Diffusion coefficient of an exclusion process whose hops depend on four neighbours

Each site of an infinite chain is empty (0) or holds a particle (1). Strings of adjacent sites change at these rates:
001001 ⇌ 000101: 1 both ways
001010 ⇌ 000110: 1 both ways
001011 ⇌ 000111: 1 both ways
011000 ⇌ 010100: 1 both ways
011001 ⇌ 010101: 1 both ways
011010 ⇌ 010110: 1 both ways
011011 ⇌ 010111: 2 both ways
101000 ⇌ 100100: 1 both ways
101001 ⇌ 100101: 5 both ways
101010 ⇌ 100110: 1 both ways
101011 ⇌ 100111: 2 both ways
111000 ⇌ 110100: 1 both ways
111001 ⇌ 110101: 2 both ways
111010 ⇌ 110110: 2 both ways
111011 ⇌ 110111: 2 both ways
In equilibrium the sites are independent, and 0, 1 have probabilities 2/3, 1/3. Particles are conserved, so there is no gap: if nothing else is conserved, hydrodynamics predicts that a wave of small wave number k relaxes at the rate Dk². Bound the Green–Kubo coefficient D.

Bounds are rounded outwards (lower ones down, upper ones up). Percentages come from the printed bounds, and the one after “at least” is rounded down.

The density is 1/3, and the particle number's variance per site is χ = 2/9. By the Varadhan–Spohn formula, Dχ is the infimum of ΣPc(d + δG)². The sum is over the forward moves, of probability P, rate c and particle displacement d, and δG is the change in any weighted count G of local patterns. G = 0 gives Dχ ≤ (16/729) + (16/729) + (8/729) + (16/729) + (8/729) + (8/729) + (4/729)(2) + (16/729) + (8/729)(5) + (8/729) + (4/729)(2) + (8/729) + (4/729)(2) + (4/729)(2) + (2/729)(2) = 20/81, so D ≤ 10/9.

Upper bounds. Let N count a pattern, with * for any site. Scaling one count optimally removes b²/A, where b = ΣPc·d·δG and A = ΣPc·δG². For G = N(1*11) − N(11*1), the flux Pc splits by (d, δG) as (1, −1): 368/6561, (1, 0): 764/6561, (1, 1): 416/6561, (1, 2): 8/729. The distinct gains from a pattern of up to 5 sites that contains no 0, alone or less its mirror image:
G | b | A | D ≤
N(1*11) | 32/2187 | 544/6561 | 1.100
N(1**11) | −8/729 | 0.1004 | 1.106
N(1*111) | 40/6561 | 248/6561 | 1.107
N(1*11) − N(11*1) | 64/2187 | 1072/6561 | 1.088
N(1**11) − N(11**1) | −16/729 | 752/6561 | 1.093
N(1*111) − N(111*1) | 80/6561 | 0.06178 | 1.101
Together, N(1*11) − N(11*1), N(1**11) − N(11**1) and N(1*111) − N(111*1) have A = [[9648,−2976,2928], [−2976,6768,1712], [2928,1712,3648]]/59049 and b = (64/2187, −16/729, 80/6561). The weights −A⁻¹b = (0.0101, 0.281, −0.337) remove b·A⁻¹b, and give D ≤ 1.067.

Lower bounds. Take other reversible rates a, of either sign, on the same moves, such that forward minus backward rates in a window equal h(window less its last site) − h(window less its first). Then ΣPa·δG = 0 for every G, and Cauchy–Schwarz gives Dχ ≥ (ΣPad)²/Σ(Pa²/c).
With each rule padded to 6 sites, take a = 3 for 001001→000101, 2 for 001010→000110, 4 for 001011→000111, 2 for 011000→010100, 5 for 011001→010101, 3 for 011010→010110, 5 for 011011→010111, 3 for 101000→100100, 6 for 101001→100101, 5 for 101010→100110, 7 for 101011→100111, 4 for 111000→110100, 7 for 111001→110101, 5 for 111010→110110, 7 for 111011→110111. Then h = 3[**1*1] + 2[**11*] − [**111] − 3[*1**1] + [*1*1*] + [*1*11] + 2[*11**] − [*111*] − 3[1**1*] + 3[1*1**] + [11*1*] − [111**], where brackets test a pattern. So Dχ ≥ (2/3)²/(7733/3645), and D ≥ 0.9427.

Optimizing over all patterns, or all such rates, within a window:
sites | independent choices of a | D ≥ | D ≤ | seconds
2 | – | – | 1.112 | <0.01
3 | – | – | 1.112 | <0.01
4 | – | – | 1.088 | <0.01
5 | – | – | 1.067 | 0.01
6 | 3 | 0.9445 | 1.046 | 0.03
7 | – | – | 1.043 | 0.2
8 | 8 | 0.9805 | 1.041 | 0.7
10 | 27 | 1.027 | – | 1

So 1.027 ≤ D ≤ 1.041, a width of 1.3% of the upper bound. The uncorrelated estimate G = 0 is too high by at least 6.7%. With the same rates at other densities (a on 8 sites, G on 7):
density | bound from G = 0 | D ≥ | D ≤
1/19 | 0.2050 | 0.1978 | 0.2009
1/7 | 0.5307 | 0.4888 | 0.5076
3/5 | 1.680 | 1.533 | 1.592
9/11 | 1.934 | 1.874 | 1.891